The best shape of cluster for the ionic Hubbard model on a two-dimensional net with four-rings and four sites per cell at n = 1

Spin-½ electrons move on an infinite two-dimensional lattice with sites A, B, C and D in each cell. Each cell's bonds, with the far end's cell offset in brackets, are of three types:
  α: A–B, C–B(1,0)
  β: A–D, C–D(0,1)
  γ: B–C, A–B(1,0), B–A(0,1), C–B(1,1)
Coordination numbers are 4 for A and C, 6 for B, and 2 for D.

  H = −Σ_bonds t T_ij + Σ_sites [(U/2) q_i² + ε q_i],

with T_ij = Σ_σ (c†_iσ c_jσ + h.c.) and q_i = n_i − 1. Here t = 1 and U = 10; ε = 3 on A and C; ε = −3 on B and D. There is n = 1 electron per site, and e is the ground-state energy per site.

Which of these clusters of six sites gives the highest lower bound on e? Sites are named by position, so B10 is site B of cell (1,0).
  (a) C00 C01 A10 B10 D10 B11
  (b) A00 B00 D00 B10 C10 A11
  (c) A00 B00 A01 B01 D01 B11
  (d) B00 C00 C01 D01 A11 B11
  (e) A00 C00 D00 B10 C10 A11
  (f) A00 C00 D00 A01 D01 B10
  (g) A00 B00 C00 A01 D01 B10
  (h) A00 B00 C00 A01 D01 B11
  (i) B00 C00 A01 B01 D01 B11

Bounds are rounded outwards (lower ones down, upper ones up). Gaps come from the printed numbers.

Averaging a ground state over the lattice's symmetries keeps its energy and gives equivalent terms equal means. The equivalent sites are A ~ C. So if a cluster operator h has the same total coefficient, for each type of term, as one cell of H − μ Σ q_i, then 4e = ⟨h⟩, which is at least the lowest level λ of h over all sectors of particle number and Sᶻ. Each bound has its own best μ, and a cluster's means refer to a mixture of the lowest states of h with the right density. A cell has two α bonds, two β bonds and four γ bonds, so with the sites numbered as listed, equal weights are:
cluster | bonds | shape | weight of a bond (α, β, γ) | of a site (A, B, D)
(a) | α 14 26 34, β 35, γ 16 | path | 2/3, 2, 4 | 2/3, 1/2, 1
(b) | α 12, β 13, γ 14 45 46 | tree | 2, 2, 4/3 | 2/3, 1/2, 1
(c) | α 12 34, β 35, γ 23 36 | tree | 1, 2, 2 | 1, 1/3, 1
(d) | α 36 56, β 24, γ 12 26 | tree | 1, 2, 2 | 2/3, 1/2, 1
(e) | α 24, β 13, γ 14 45 46 | tree | 2, 2, 4/3 | 1/2, 1, 1
(f) | α 26, β 13 25 45, γ 16 | path | 2, 2/3, 4 | 2/3, 1, 1/2
(g) | α 12 36, β 35 45, γ 16 23 24 | two 4-rings | 1, 1, 4/3 | 2/3, 1/2, 1
(h) | α 12, β 35 45, γ 23 24 36 46 | three 4-rings, one dangling site | 2, 1, 1 | 2/3, 1/2, 1
(i) | α 34, β 25 35, γ 12 13 26 36 | three 4-rings, one dangling site | 2, 1, 1 | 1, 1/3, 1

Upper bounds come from trial states. Uncorrelated sites, filled at random so as to minimize just the on-site terms, have energy 0. A Hartree–Fock state (local spins up to 0.46, hardly any net spin) gives e ≤ −0.4958. Separate strips holding 7/8 of the bonds, in matrix-product states of bond dimension 120, give e ≤ −0.5056. A gap is the distance from a lower bound to −0.5056, relative to the energy 0.5056 gained over the uncorrelated sites.

Each bound is at its best μ. N lists the particle numbers in one optimal mixture, with uncertified probabilities.
cluster | equal weights | optimized weights | gap | N | seconds
(a) | −2.0394 | −1.7935 | 255% | 5 (0.01), 6 (0.98), 7 (0.01) | 0.6
(b) | −1.3407 | −1.0984 | 117% | 6 (0.92), 7 (0.08) | 0.6
(c) | −1.1570 | −0.9137 | 81% | 6 (0.55), 7 (0.45) | 1
(d) | −1.2972 | −1.0946 | 116% | 6 (0.94), 7 (0.06) | 0.7
(e) | −1.2734 | −1.2076 | 139% | 5 (0.36), 6 (0.64) | 0.6
(f) | −1.6472 | −1.4481 | 186% | 5 (0.09), 6 (0.86), 7 (0.05) | 0.8
(g) | −1.0193 | −0.9437 | 87% | 6 (0.96), 7 (0.04) | 0.8
(h) | −1.1294 | −0.9932 | 96% | 5 (0.03), 6 (0.90), 7 (0.07) | 0.6
(i) | −0.9746 | −0.8453 | 67% | 6 (0.59), 7 (0.41) | 0.7

Cluster (i) is best either way. Reweighting helps (a) most, by 0.2459.

The weights of (a), at μ = −0.3, round to
  h = −0.92 T_14 − 0.5 T_26 − 0.58 T_34 − 2 T_35 − 4 T_16 + 8.12 q_1² − 0.07 q_2² + 1.95 q_3² + 0.37 q_4² + 4.63 q_6² + 5 q_5² + 5.02 q_1 + 1.58 q_3 − 0.16 q_4 − 2.54 q_6 − 2.7 q_5.
With 0, 1, 2, … electrons the lowest levels are about 18.80, 9.13, 0.92, −4.44, −6.67, −7.177, −7.174, −7.171, −6.98, −3.84, 1.20, 6.71, 21.20. The proved minimum gives e ≥ −7.1771/4 ≥ −1.7943. A separate certificate, not shown, has less rounded coefficients, and its own minimum over all particle numbers gives −1.7935.

The weights of (c), at μ = 1.1, round to
  h = −0.03 T_12 − 1.97 T_34 − 2 T_35 − 2.01 T_23 − 1.99 T_36 + 0.02 q_1² + 9.98 q_3² + 1.73 q_2² + 1.62 q_4² + 1.65 q_6² + 5 q_5² − 0.01 q_1 + 3.81 q_3 − 1.41 q_2 − 1.33 q_4 − 1.36 q_6 − 4.1 q_5.
The levels are about 24.40, 13.86, 5.80, 1.58, −1.14, −3.608, −3.654, −3.657, −3.645, −3.58, −3.19, 0.71, 15.60. The proved minimum gives e ≥ −3.6570/4 ≥ −0.9143. A separate certificate with less rounded coefficients gives −0.9137.

For (i), at μ = 1.18, h is the sum over rows of the coefficient times the average of the operators.
operators | equal share | mean at equal shares (uncertified) | optimized coefficient, rounded
T_ij on β bonds, total −2:
  T_25 | 1/2 | 0.51 | −0.45
  T_35 | 1/2 | 0.29 | −1.55
T_ij on γ bonds, total −4:
  T_12, T_26 | 1/2 | 0.83 | −0.73
  T_13, T_36 | 1/2 | 0.42 | −3.27
q_i² on A and C, total 10:
  q_2² | 1/2 | 0.19 | 0.73
  q_3² | 1/2 | 0.28 | 9.27
q_i² on B, total 5:
  q_1², q_6² | 2/3 | 0.31 | 3.24
  q_4² | 1/3 | 0.28 | 1.76
q_i on A and C, total 3.64:
  q_2 | 1/2 | −0.13 | −0.01
  q_3 | 1/2 | −0.17 | 3.65
q_i on B, total −4.18:
  q_1, q_6 | 2/3 | 0.26 | −2.49
  q_4 | 1/3 | 0.18 | −1.69
The terms that leave no choice add −2 T_34 + 5 q_5² − 4.18 q_5.
The levels are about 24.72, 14.71, 7.11, 2.83, 0.04, −2.39, −3.381, −3.385, −3.24, −2.80, −1.90, 1.48, 15.28. The proved minimum gives e ≥ −3.3846/4 ≥ −0.8462. A separate certificate with less rounded coefficients gives −0.8453. Equal weights let ⟨T_12⟩ exceed ⟨T_13⟩ by 0.41, and the optimum brings both to about 0.67.

The gap 0.3397 of (i) splits among the terms of H by the difference of their uncertified means:
term | coefficient per site | mean in the bound | in the best trial state | part of the gap
T_ij on α bonds | −0.5 | 1.1013 | 0.2725 | 0.4144
T_ij on β bonds | −0.5 | 0.4744 | 0.5869 | −0.0563
T_ij on γ bonds | −1 | 0.6712 | 0.4222 | 0.2490
q_i² on A and C | 2.5 | 0.2371 | 0.1291 | −0.2700
q_i² on B | 1.25 | 0.2651 | 0.1602 | −0.1311
q_i² on D | 1.25 | 0.1093 | 0.0972 | −0.0151
q_i on A and C | 1.5 | −0.1490 | −0.0994 | 0.0744
q_i on B | −0.75 | 0.2054 | 0.1208 | 0.0635
q_i on D | −0.75 | 0.0926 | 0.0781 | 0.0109

Two shapes can share H, each adding its own λ. Pairing (i) with (g) gives −0.8353, with (d) −0.8360, with (e) −0.8445 and with (a) −0.8452, and pairing it with (b), (c), (f) or (h) gains nothing at this precision.

Result: −0.8353 ≤ e ≤ −0.5056, a gap of 65%. The lower bound comes from pairing (i) with (g), by a separate certificate that is not shown. The best mean-field energy found, −0.4958, is too high by 0.0098 to 0.3395.

With U set to zero, the optimized bounds become (a) −4.3575, (b) −3.8420, (c) −3.6056, (d) −3.8867, (e) −3.9263, (f) −4.2287, (g) −3.8141, (h) −3.8791 and (i) −3.5948, so the lead is unchanged.